Lowest energy at 3 flux quanta per cell in a rectangular lattice with plane group p2mg

A spinless charge in the infinite plane has H = (−i∇ − A)² + V, with

V = 0.1 C₁ + 0.2 C₂ − 0.05 C₃
C₁ = cos y
C₂ = sin x sin y
C₃ = cos 2y

The coordinates are the phases bᵢ·r of the cell's reciprocal basis, so ∇² = ∂x² + 0.75∂y², with energies in units of ħ²b₁²/2m. Reciprocal vectors G = (h, j) have integer entries, and |G|² = h² + 0.75j². Lengths are in units of 1/b₁. The field B = curl A is uniform, and B times the cell's area is 2π × 3. Bound the bottom E₀ of the spectrum.

Bounds are rounded outwards (lower ones down, upper ones up) unless marked ≈, and the factors exp(−X/2) and √(1 − exp(−X)) below are rounded up. Percentages come from the printed numbers.

The cell's area is 4π²/√0.75, so B ≈ 0.4134967, and without V the Landau levels are (2n + 1)B. Term by term V ≥ −(0.1×1 + 0.2×1 + 0.05×1) = −0.35, and subdividing the cell proves V ≥ v = −0.215. Hence E₀ ≥ B + v ≥ 0.1984. By the diamagnetic inequality, E₀ is also at least its value with no field, which plane waves put above −0.0129. To mix the two, let K = (−i∇ − A)² ≥ B and write H = 0.9K + (0.1K + V). The bracket is at least the bottom of −0.1∇² + V, which plane waves put above −0.0856. So E₀ ≥ 0.9B − 0.0856 ≥ 0.2865, better than either.

Let P project on the lowest Landau level. It turns a wave exp(iG·r) into exp(−X/2) times a unitary, with X = |G|²/2B. These are the waves of V and V²:

wave | G² | sum of coefficients' sizes ≤ | X | exp(−X/2) ≤
C₁ | 0.75 | 1 | 0.9069 | 0.636
C₂ | 1.75 | 1 | 2.116 | 0.348
C₃ | 3 | 1 | 3.628 | 0.164
C₄ = cos 2x | 4 | 1 | 4.837 | 0.090
C₅ = sin x sin 2y | 4 | 1 | 4.837 | 0.090
C₆ = cos 3y | 6.75 | 1 | 8.16 | 0.017
C₇ = cos 2x cos 2y | 7 | 1 | 8.46 | 0.015
C₈ = sin x sin 3y | 7.75 | 1 | 9.37 | 0.010
C₉ = cos 4y | 12 | 1 | 14.5 | 0.001

So ‖PVP‖ ≤ 0.1×0.636 + 0.2×0.348 + 0.05×0.164 = 0.1414. Each wave leaks out of the level with amplitude √(1 − exp(−X)), so the squared coupling to higher levels is at most (0.1×0.773 + 0.2×0.938 + 0.05×0.987)² ≤ 0.0988. It's also at most ‖PV²P‖, and
V² = 0.01625 − 0.005 C₁ + 0.01 C₂ − 0.005 C₃ − 0.01 C₄ + 0.02 C₅ − 0.005 C₆ + 0.01 C₇ − 0.01 C₈ + 0.00125 C₉
makes that at most 0.01625 + 0.005×0.636 + 0.01×0.348 + 0.005×0.164 + 0.01×0.09 + 0.02×0.09 + 0.005×0.017 + 0.01×0.015 + 0.01×0.01 + 0.00125×0.001 ≤ 0.0268. The two blocks of H are at least B − 0.1414 ≥ 0.27209 and 3B + v ≥ 1.02549. The 2×2 matrix with that diagonal and squared coupling 0.0268 gives E₀ ≥ 0.2380, which is no improvement. From above, the level's Gaussian state damps each wave by exp(−X). Centred at (1/2, 7/6)π, where C₁ ≈ −0.866, C₂ ≈ −0.500 and C₃ ≈ 0.500, it gives E₀ ≤ 0.3659.

The unitaries for (1, 0) and (0, 1) commute up to exp(±2πi × 1/3), so they reduce to 3×3 clock and shift matrices, times phases exp(iθ₁) and exp(iθ₂). Now let P keep N levels. At each θ, Ritz's method gives an upper bound. Any E < (2N + 1)B + v is a lower one if no eigenvalue falls below it on subtracting [PV²P − (PVP)²]/[(2N + 1)B + v − E] (Schur). The best state's energy is stationary in θ, so a grid of half-spacing δ misses it by at most ½Σ|V(G)|(|h| + |j|)²δ² ≈ 0.550δ², an allowance that the lower bounds include.

N | (2N + 1)B + v | E₀ ≥ | E₀ ≤ | width/(B − E₀) | allowance for θ | time
1 | 1.03 | 0.3124 | 0.3270 | 16% | 0.00021 | 0.6 s
2 | 1.85 | 0.3197 | 0.3256 | 6.5% | 2.3×10⁻⁵ | 2.2 s
4 | 3.51 | 0.3219 | 0.3232 | 1.4% | 2.3×10⁻⁵ | 1.6 s
8 | 6.81 | 0.322117 | 0.322155 | 0.042% | 2.3×10⁻⁵ | 2.0 s
20 | 16.74 | 0.322118 | 0.322142 | 0.026% | 2.3×10⁻⁵ | 6.7 s

So 0.322118 ≤ E₀ ≤ 0.322142, and the lattice lowers the energy by between 0.091354 and 0.091379. The lowest level's upper bound alone finds 95% of the proved 0.091354. At other fields:

flux quanta | B | E₀ | B − E₀
0 | 0 | [−0.0129, −0.0128] | [0.0128, 0.0129]
2 | 0.27566 | [0.2010, 0.2012] | [0.0744, 0.0747]
3 | 0.4134967 | [0.322118, 0.322142] | [0.091354, 0.091379]
6 | 0.82699 | [0.7016, 0.7018] | [0.1251, 0.1254]